A spin-1 Coulomb problem with Rashba coupling

In effective atomic units, H = ½p² + 3(S_xp_y − S_yp_x) − 1/r, with spin-1 matrices S. Enclose E, the lowest level with J_z = L_z + S_z = 1, in the 2D continuum.

Bounds are rounded outwards (lower ones down, upper ones up), and each ε up to which W ≥ 0 is proved is rounded down. Gaps and percentages come from the printed numbers.

Without the attraction, H₀ has the lowest band ½p² − √((3p_y)² + (3p_x)²). Its minimum is at |p| = 3, where the energy is E₀ = −3²/2 = −4.5.

Absorbing the coupling into a matrix gauge field costs at most (9 + 9)/2, so the diamagnetic inequality gives E ≥ −2 − 9 = −11. Giving 0.195p² to the attraction puts its lowest level in this sector, n = 1/2, at −2/0.39. Then the band of H₀ − 0.195p² starts at −3²/1.22 = −450/61. Together, E ≥ −12.506. From above, the trial function e^(−λr) with n, m, spin = 1/2, 0, +1 has ⟨H⟩ = 0.5λ² − 2λ, and λ = 2 gives E ≤ −2.

To prove E ≥ ε, show that H − ε has no negative eigenvalue. For a share t of the kinetic energy, write H − ε = [t(p² + λ²)/2 − 1/r] + W. The bracket is diagonal in the Sturmians, which are Coulomb functions with the common exponent λ and ⟨1/r⟩ = 1. Its entries are tλn − 1, with n = radial nodes + |m| + ½, so only the first few are negative. If W ≥ 0, then W ≥ WP(PWP)⁻¹PW for any projector P (Aronszajn), and with P on a few Sturmians that leaves a finite matrix. For one function φ, with w = ⟨s, Wφ⟩ on each Sturmian s, the determinant changes sign, so that one negative eigenvalue is lifted, if ⟨φ, Wφ⟩ + Σw²/(tλn − 1) < 0. Sturmians left out of a table have w = 0.

Take t = 0.28, λ = 4 and ε = −8.5. Then the band of H₀ − 0.14p² starts at −3²/1.44 = −6.25. That is at least ε + tλ²/2 = −6.26, so W ≥ 0. For the single Sturmian φ with n, m, spin = 1/2, 0, +1,
  Wφ = [1.44/r + 0.5 + 3(S_xp_y − S_yp_x)]φ.
The table has each operator's element between s and φ at λ = 1. By scaling, w is their sum with the weights 0.5/4 = 0.125 and 3, plus 1.44 for s = φ.
s (n, m, spin) | overlap | S_xp_y − S_yp_x | w | tλn − 1 | w²/(tλn − 1)
1/2, 0, +1 | 1/2 | 0 | 1.503 | −0.44 | −5.134
3/2, 0, +1 | −1/2 | 0 | −0.06250 | 0.68 | 0.0057
3/2, 1, 0 | 0 | 1/2 | 1.500 | 0.68 | 3.309
The last column and ⟨φ, Wφ⟩ = 1.503 add up to −0.32 < 0. That lifts the bracket's only negative entry, so E ≥ −8.5.

A mixture φ = Σ c·s does better, at t = 0.2, λ = 4 and ε = −7.44. Then the band of H₀ − 0.1p² starts at −3²/1.6 = −5.625. That covers ε + tλ²/2 = −5.84. With ⟨X⟩ for ⟨s, Xφ⟩ at λ = 4,
  w = ⟨s, Wφ⟩ = 3.2·n·c − 0.56⟨1⟩ + 3⟨S_xp_y − S_yp_x⟩.
s (n, m, spin) | c | ⟨1⟩ | ⟨S_xp_y − S_yp_x⟩ | w | tλn − 1 | w²/(tλn − 1)
1/2, 0, +1 | 20 | 2.5000 | −4.5000 | 17.100 | −0.6 | −487.35
3/2, 0, +1 | 0 | −2.2500 | 0 | 1.2600 | 0.2 | 7.9380
3/2, 1, 0 | −9 | −3.375000 | 14.17423 | 1.2127 | 0.2 | 7.3532
5/2, 0, +1 | −1 | −0.62500 | 4.5000 | 5.8500 | 1 | 34.223
5/2, 1, 0 | 0 | 1.9486 | 0 | −1.0912 | 1 | 1.19
5/2, 2, −1 | 3 | 1.8750 | −11.023 | −10.119 | 1 | 102.39
7/2, 0, +1 | 0 | 0.37500 | 0 | −0.21000 | 1.8 | 0.0245
7/2, 1, 0 | 0 | 0 | −2.72474 | −8.1742 | 1.8 | 37.121
7/2, 2, −1 | 0 | −0.83853 | 0 | 0.46958 | 1.8 | 0.123
Here Σ cw = 294.9 and the last column sums to −297.0. Their total is negative, so E ≥ −7.44.

Now P takes all Sturmians with n ≤ N. The upper bound is Rayleigh–Ritz's in the same shells, with its own λ, and both are checked in interval arithmetic.
N | functions | λ | t | lower | upper | gap/binding | seconds, given λ
1/2 | 1 | 4 | 0.28 | −8.5 | −2.0 | 2.5 | 0.008
3/2 | 3 | 4 | 0.22 | −7.57 | −5.0 | 0.98 | 0.007
5/2 | 6 | 4 | 0.2 | −7.27 | −6.84 | 0.16 | 0.007
9/2 | 12 | 4 | 0.193 | −7.129 | −7.094 | 0.013 | 0.009
13/2 | 18 | 4 | 0.192 | −7.11737 | −7.1147 | 0.0010 | 0.009
19/2 | 27 | 4 | 0.192 | −7.116412 | −7.116358 | 2.1e-5 | 0.009
27/2 | 39 | 4 | 0.19 | −7.11639262 | −7.11639234 | 1.1e-7 | 0.009
The binding energy obeys 2.61639234 ≤ E₀ − E ≤ 2.61639262, and relative gaps use its lower end. The earlier lower bounds fall short of the best upper one by 148% (diamagnetic inequality), 206% (shared kinetic energy), 53% (one-function projection) and 12% (mixture).

Perturbation theory from −2 adds −4.5 (|m| = 1) at second order. Its total, −6.500, is above the best upper bound by 24% of the binding energy.

At N = 19/2 and λ = 4, a small t leaves more Sturmians with tλn < 1, and a large t makes W ≥ 0 fail sooner:
t | 1/(tλ) | W ≥ 0 is proved up to ε = | lower
0.02 | 12.5 | −4.752 | none found
0.05 | 5.00 | −5.137 | −7.11687
0.1 | 2.50 | −5.800 | −7.11653
0.192 | 1.30 | −7.106 | −7.116412
0.38 | 0.658 | −10.299 | −10.30

The best Ritz function's moments (uncertified), with the first trial's in brackets, are ⟨1/r⟩ ≈ 4.12 (4.00), ⟨r⟩ ≈ 0.452 (0.500), ⟨S_xp_y − S_yp_x⟩ ≈ −3.37 (0) and ⟨S_z⟩ ≈ 0.270 (1.00). The weights of abs(m) = 0, 1 and 2 are 0.4215, 0.4268 and 0.1517.

Other levels, bounded the same way:
sector | level | lower | upper | level − E ≥ | ≤
J_z = 0 | 1 | −8.1872 | −8.1871 | −1.0709 | −1.0707
J_z = 2 | 1 | −5.5349 | −5.5348 | 1.5814 | 1.5816

The sector's lowest level of H + g(S_xp_y − S_yp_x) is concave in g, and its slope is the mean ⟨S_xp_y − S_yp_x⟩. So the chords between lower bounds at ±g and E ≤ −7.11639234 enclose that mean.
g | lower at g | lower at −g | mean ≥ | ≤
0.9 | −10.55662602 | −4.50256046 | −3.83 | −2.90
0.09 | −7.42381214 | −6.81720136 | −3.416 | −3.324
0.009 | −7.14676486 | −7.08610266 | −3.3748 | −3.3655